Ground state of a quantum tree with four Dirichlet ends

The wires are AB, BC, CD, DE, DF, DG, BO, CO, HO of length 1; GH, GI, HO of length 3. On each, the Hamiltonian is −d²/dx². At an end marked O, ψ = 0. At the vertices A to I, ψ is continuous and its outgoing slopes add up to zero. Bound the lowest level λ₁.

Bounds are rounded outwards (lower ones down, upper ones up), and the tabulated energies are rounded up. Gaps come from the printed bounds.

The total length is 18, and cutting AB, DE, DF or GI would isolate a part from O, so rearrangement onto an interval with one free end gives λ₁ ≥ π²/1296 ≥ 0.00761.

The torsion function w solves −w″ = 1. Its vertex values, named after the vertices, obey Σ(own − neighbour's)/ℓ = Σℓ/2, summed over a vertex's wires, of lengths ℓ:

2A − 2B = 1
−2A + 6B − 2C = 3
−2B + 6C − 2D = 3
−C + 4D − E − F − G = 2
−2D + 2E = 1
−2D + 2F = 1
−6D + 10G − 2H − 2I = 21
−2G + 10H = 21
−2G + 2I = 9

So (A, B, C, D, E, F, G, H, I) = (631, 554, 800, 1615, 1692, 1692, 1968, 717, 2661)/154.

wire | ℓ | w, with x from the first end | maximum | ∫w | ∫w²
AB | 1 | 631/154 − x²/2 | 4.097 at A | 3.931 | 15.5
BC | 1 | 277/77 + 323x/154 − x²/2 | 5.195 at C | 4.479 | 20.3
CD | 1 | 400/77 + 446x/77 − x²/2 | 10.49 at D | 7.924 | 65.1
DE | 1 | 1615/154 + x − x²/2 | 10.99 at E | 10.820 | 117.1
DF | 1 | 1615/154 + x − x²/2 | 10.99 at F | 10.820 | 117.1
DG | 1 | 1615/154 + 215x/77 − x²/2 | 12.78 at G | 11.716 | 137.7
GH | 3 | 984/77 − 93x/77 − x²/2 | 12.78 at G | 28.403 | 285.7
GI | 3 | 984/77 + 3x − x²/2 | 17.28 at I | 47.338 | 752.4
BO | 1 | 277/77 − 477x/154 − x²/2 | 3.597 at B | 1.882 | 4.6
CO | 1 | 400/77 − 723x/154 − x²/2 | 5.195 at C | 2.681 | 9.4
HO | 1 | 717/154 − 320x/77 − x²/2 | 4.656 at H | 2.411 | 7.6
HO | 3 | 717/154 − 4x/77 − x²/2 | 4.656 at H | 9.234 | 34.2

For a positive function, the least value of −w″/w is a lower bound (Barta), so λ₁ ≥ 1/max w ≥ 0.05787. As a trial state, w gives λ₁ ≤ ∫w/∫w² ≈ 141.64/1566.7, at most 0.09041.

A bound on λ₂ comes from the trace of the Green function. Between vertices it is the inverse R of the conductance matrix, and 77R has the lower triangle

A: 127
B: 50 50
C: 23 23 46
D: 19 19 38 95
E: 19 19 38 95 172
F: 19 19 38 95 95 172
G: 15 15 30 75 75 75 120
H: 3 3 6 15 15 15 24 51
I: 15 15 30 75 75 75 120 24 351

Setting ψ = 0 at all vertices lowers no level, and reduces Σ1/λₙ by T = Σℓ(Rᵤᵤ + Rᵤᵥ + Rᵥᵥ)/3 = (227 + 119 + 179 + 362 + 362 + 290 + 585 + 1773 + 50 + 46 + 51 + 153)/231 = 1399/77. It leaves the lowest levels π²/9 and π²/9. So 1/λ₁ ≤ T + 9/π², or λ₁ ≥ 0.05240, and 1/λ₂ ≤ T + 18/π² − 1/0.09041, or λ₂ ≥ 0.111.

With more digits, the energy of w is 141.640/1566.75 ≈ 0.090404, and its variance is 18/1566.75 − 0.090404² ≈ 0.003316. Temple's bound is 0.090404 − 0.003316/(0.111 − 0.090404), which leaves nothing. Each further step solves −v″ = w and replaces w by v. The table gives its energy and variance, and Temple's bound both with λ₂ ≥ 0.111 and with λ₂ ≥ 0.347, which an exact count of levels proves.

step | upper | variance | lower, with 0.111 | with 0.347 | smaller gap/upper | time so far
1 | 0.09041 | 0.003316 | no bound | 0.07748 | 14% | <1 ms
2 | 0.084731 | 7.60×10⁻⁵ | 0.08183 | 0.08444 | 0.34% | 2 ms
3 | 0.0845018 | 3.52×10⁻⁶ | 0.084368 | 0.084488 | 0.016% | 4 ms
4 | 0.084489894 | 1.914×10⁻⁷ | 0.08448267 | 0.08448916 | 0.00087% | 6 ms